Two-sided bounds for a Dirac particle in the Hulthén potential

In the continuum in two dimensions (ħ = c = 1, unit mass), the radial Dirac equations are G′ + κG/r = (1 + E − V)F and F′ − κF/r = (1 − E + V)G, with V = −0.003/(e^(0.01r) − 1). The less singular solution is taken at r = 0. Bound the lowest level above −1 for κ = −1/2, κ = −3/2 and κ = 1/2. Errors are relative to the binding energy 1 − E.

Bounds are rounded outwards (lower ones down, upper ones up). Errors come from the printed numbers.

Eliminating F shows that Q = ∫[(G′ + κG/r)²/(1 + E − V) + (1 − E + V)G²] dr vanishes on an eigenfunction. Its denominator is positive for E > −1, as V ≤ 0. Completing the square with any guess y(r) for −F/G gives Q ≥ ∫(1 + y²)(L − E)G² dr, where L = V + (1 − y² + y′ − 2κy/r)/(1 + y²). So E ≥ inf L. Since Q falls as E rises, any G with Q < 0 at a trial energy under 1 puts a level below it (Talman's minimax). Averages are taken in G². From a simple start, and with coefficients from convex optimization, each step adds the term that does best and can be rounded and proved in interval arithmetic, with near ties going to the shorter formula. A few of the others, picked by rank, are compared with it, using unrounded and uncertified optima. The tables give L at a few radii, the lower bound's error, and the time to round and prove it. Errors are measured from the middle of a validated node count's interval.

Take κ = −1/2. As V ≥ −0.3/r, E ≥ √(1 − (0.3/0.5)²) ≥ 0.8000 (0.75%).
1. With y = 1/3, L = V + (8/9 + 1/(3r))/(10/9) ≥ 0.8, tightest at r = ∞.
2. Adding 1/(5 + r) removes 86% of the error. That gain would be 99% as large with e^(−0.2r) and 18% with r/√(0.04 + r²). With y = 0.3321 + 0.007/(5 + r), y′ + y/r = 0.3321/r + 0.035/(r(5 + r)²) and L ≥ 0.80129, tightest at r ≈ 0.59.
3. Adding r e^(−0.2r) removes 95% of the error. That gain would be 96% as large with r/(25 + r²) and 35% with e^(−0.2r). With y = 0.33195 + 0.006917/(5 + r) + 0.00027r e^(−0.2r), y′ + y/r = 0.33195/r + 0.034585/(r(5 + r)²) + 0.000054(10 − r)e^(−0.2r) and L ≥ 0.8014862, tightest at r ≈ 1.4.
A node count gives 0.80149624 < E < 0.80149626.
step | L(0.09) | L(0.47) | L(1.2) | L(2.6) | L(5) | error | time
1 | 0.8015 | 0.8015 | 0.8015 | 0.8015 | 0.8015 | 0.75% | 30 ms
2 | 0.80224 | 0.80131 | 0.80138 | 0.80164 | 0.80192 | 0.10% | 0.1 s
3 | 0.8014902 | 0.8014897 | 0.8014865 | 0.8014999 | 0.801608 | 0.0051% | 0.3 s
G = √r e^(−0.69r) has ⟨V⟩ ≈ −0.412504 and ⟨0.69²/(1.8099 − V)⟩ ≈ 0.222318, whose sum is below −0.1901, so E ≤ 0.8099 (4.2%). G = r^0.4 e^(−0.6r) has ⟨V⟩ ≈ −0.4485037500 and ⟨(0.1/r + 0.6)²/(1.801497 − V)⟩ ≈ 0.2499999167, whose sum is below −0.198503, so E ≤ 0.801497 (0.00038%). The Schrödinger equation gives about 0.8215, rest mass included, which these bounds exclude even without the node count.

Take κ = −3/2. As V ≥ −0.3/r, E ≥ √(1 − (0.3/1.5)²) ≥ 0.9797 (8.4%).
1. With y = 0.1011, L = V + (0.98977879 + 0.3033/r)/1.01022121 ≥ 0.9797, tightest at r = ∞.
2. Adding r/(50 + r) removes 96% of the error. That gain would be 99% as large with e^(−0.02r). With y = 0.1015 − 0.0042r/(50 + r), y′ + 3y/r = 0.3045/r − 0.0042(200 + 3r)/(50 + r)² and L ≥ 0.981213, tightest at r ≈ 6.9.
3. Adding r e^(−0.02r) removes 99% of the error. That gain would be 95% as large with r/(2500 + r²). With y = 0.101021 − 0.0038r/(50 + r) + 0.0000691r e^(−0.02r), y′ + 3y/r = 0.303063/r − 0.0038(200 + 3r)/(50 + r)² + 0.000001382(200 − r)e^(−0.02r) and L ≥ 0.98127048, tightest at r ≈ 11.
A node count gives 0.981271273 < E < 0.981271275.
step | L(2) | L(5) | L(9) | L(15) | L(20) | error | time
1 | 0.9814 | 0.9813 | 0.9813 | 0.9812 | 0.9812 | 8.4% | 30 ms
2 | 0.981550 | 0.981233 | 0.981225 | 0.981308 | 0.981383 | 0.31% | 0.1 s
3 | 0.98127079 | 0.98127091 | 0.98127055 | 0.98127127 | 0.98127480 | 0.0042% | 0.3 s
G = r^(3/2) e^(−0.2r) has ⟨V⟩ ≈ −0.03852499 and ⟨0.2²/(1.981283 − V)⟩ ≈ 0.01980751, whose sum is below −0.018717, so E ≤ 0.981283 (0.063%). G = r^1.48 e^(−0.201r) has ⟨V⟩ ≈ −0.0392678626 and ⟨(0.02/r + 0.201)²/(1.9812719 − V)⟩ ≈ 0.0205396703, whose sum is below −0.0187281, so E ≤ 0.9812719 (0.0033%).

Take κ = 1/2.
1. With y = −1.8 + 1.907r/(0.5 + r), y′ − y/r = 1.8/r − 7.628r/(1 + 2r)² and L ≥ 0.9772, tightest at r ≈ 4.1 and ∞.
2. Adding 1/(1 + r) removes 81% of the error. That gain would be 93% as large with r/(2 + r). With y = −2.9 + 3.0032r/(0.5 + r) + 0.563/(1 + r), y′ − y/r = 2.9/r − 3.0032r/(0.5 + r)² − 0.563(1 + 2r)/(r(1 + r)²) and L ≥ 0.97888, tightest at r ≈ 6.1.
3. Adding e^(−0.2r) removes 52% of the error. That gain would be 87% as large with r e^(−0.05r). With y = −3.1 + 3.20104r/(0.5 + r) + 0.724/(1 + r) − 0.0198e^(−0.2r), y′ − y/r = 3.1/r − 3.20104r/(0.5 + r)² − 0.724(1 + 2r)/(r(1 + r)²) + 0.00396(5 + r)e^(−0.2r)/r and L ≥ 0.97909, tightest at r ≈ 4.0 and 11.
A node count gives 0.979280 < E < 0.979281.
step | L(1) | L(4.2) | L(8) | L(13) | L(20) | error | time
1 | 1.0090 | 0.9772 | 0.9778 | 0.9782 | 0.9784 | 10% | 0.1 s
2 | 0.97918 | 0.97903 | 0.97894 | 0.97921 | 0.97949 | 1.9% | 0.4 s
3 | 0.97920 | 0.97910 | 0.97911 | 0.97911 | 0.97934 | 0.92% | 0.4 s
G = r^(3/2) e^(−0.23r) has ⟨V⟩ ≈ −0.0445217 and ⟨(2/r − 0.23)²/(1.97979 − V)⟩ ≈ 0.0243076, whose sum is below −0.02021, so E ≤ 0.97979 (2.5%). G = r^1.22 e^(−0.19r) has ⟨V⟩ ≈ −0.0452439 and ⟨(1.72/r − 0.19)²/(1.97944 − V)⟩ ≈ 0.0246818, whose sum is below −0.02056, so E ≤ 0.97944 (0.77%).

Without the node counts, the best bounds above put E(−3/2) − E(−1/2) between 0.179773 and 0.179786, and E(1/2) − E(−3/2) between −0.00219 and −0.00183, which fixes the sign of this spin–orbit splitting.